Can H₆⁵⁺ as a piece of the face-centred cubic lattice hold together at any size?

Nuclei 1–6, each of charge 1, are fixed at (0,1,1), (1,0,1), (1,1,0), (2,2,0), (2,3,1) and (3,2,1), in units of a/√2. An electron in ℝ³, at distances r₁, …, r₆ from them, has H = −½Δ − 1/r₁ − … − 1/r₆ in atomic units. Does its ground energy E(a), plus the nuclear repulsion, ever fall below hydrogen's −0.5? If the charges are multiplied by t, below which t* does some size fall under the scaled atom's −0.5t²?

Bounds are rounded outwards (lower ones down, upper ones up), with coefficients of −1/a² rounded up and sizes after "up to" rounded down. The gap comes from the printed bounds.

The point group C₂v makes the sites within {1,2,5,6} and {3,4} equivalent. The repulsion is u/a with u = 7/1 + 4/1.73 + 2/2 + 2/2.24, which with exact distances is between 11.2 and 11.3. So H₆⁵⁺ can be bound only where B = a(−0.5 − E) exceeds u.

Large a. For any vector field F, ‖∇ψ + Fψ‖² ≥ 0 shows that E is above the least value of W = potential + ½div F − ½F². Take F radial, of size Z(1 − r²/(0.5a)²), within 0.5a of each nucleus Z, and zero elsewhere. There the other charges Z′, at distances xa, attract by at most Φ/a + Gr/a², with Φ = Σ Z′/x and G = Σ Z′/(x(x − 0.5)). So W ≥ −Z²/2 − Φ/a − Gr/a² + (Z²r²/2 − 2Zr)/(0.5a)². Minimizing over r leaves −Z²/2 − Φ/a − (2 + 0.25G/Z)²/(0.5a²). Outside, W is harmonic, and it jumps up on leaving a sphere, so it is no lower. With exact distances and Φ and G rounded up, E is above the least of these:
site 1: Φ = 2/1 + 1/1.73 + 1/2 + 1/2.24 ≈ 3.53 and G = 2/(1×0.5) + 1/(1.73×1.23) + 1/(2×1.5) + 1/(2.24×1.74) ≈ 5.06, giving −0.5 − 3.53/a − 21.4/a²;
site 3: Φ = 3/1 + 2/1.73 ≈ 4.16 and G = 3/(1×0.5) + 2/(1.73×1.23) ≈ 6.94, giving −0.5 − 4.16/a − 28/a².

Small a. E rises with a (Lieb–Simon) from the united atom's −18, so B ≤ u up to a = 11.2/17.5 ≥ 0.64. Birman–Schwinger floors carry that on. They keep 3 shells of Sturmians a site, and overstate the attraction by giving all later shells the next one's strength, 1/4:
E(0.64) ≥ −6.4 covers a ≤ 11.2/5.9, so up to 1.8.
E(1.8) ≥ −3.24 covers a ≤ 11.2/2.74, so up to 4.
From 4 on, the large-a formula gives B ≤ 11.16 ≤ 11.2. So no size of this H₆⁵⁺ is bound. With 1 and 2 shells the steps only get to 1.9 and 3.6. It takes 2 steps with 3 shells (20 ms) and 2 steps with 4 shells (40 ms).

Charges times t, at size a/t, have t² times the energy and t³ times the repulsion, so t* = sup B/u. (Below it the cluster beats one atom and bare nuclei, though it may still break up in other ways.) The floors below use 12 shells, or where starred Neumann bracketing with a sphere around each nucleus. Between rows E rises, and a²E lies above its chord, being a minimum of functions linear in a. That gives a ceiling on B throughout the stretch from the row before. The last column, from Gaussians, is uncertified.
a | E ≥ | B ≤ | B ≤, throughout | B ≈
0.5 | −7.429 | 3.47 | 3.72 | 3.46
1 | −4.667 | 4.17 | 4.17 | 4.17
1.5 | −3.451 | 4.43 | 4.43 | 4.42
2 | −2.763 | 4.53 | 4.53 | 4.52
2.5 | −2.319 | 4.55 | 4.56 | 4.54
3 | −2.010 | 4.53 | 4.56 | 4.52
4 | −1.615 | 4.46 | 4.54 | 4.42
5 | −1.382 | 4.41 | 4.47 | 4.32
6 | −1.237 | 4.43 | 4.44 | 4.25
8 | −1.085 | 4.68 | 4.69 | 4.18
10 | −1.017 | 5.17 | 5.17 | 4.16
12 | −0.9842 | 5.82 | 5.82 | 4.16
15 | −0.8938* | 5.91 | 5.96 | 4.16
20 | −0.7745* | 5.49 | 5.93 | 4.16
Beyond 20, the large-a formula gives B ≤ 5.56. At a = 2.5 a Sturmian trial function has E ≤ −2.309, so B reaches 4.52. The ceiling 5.96 comes from 12 ≤ a ≤ 15, where B is really about 4.16, so most of the slack there is in the floors. So 4.52/11.3 ≤ t* ≤ 5.96/11.2, or t* is in [0.400, 0.533], a gap of 33% of the lower end.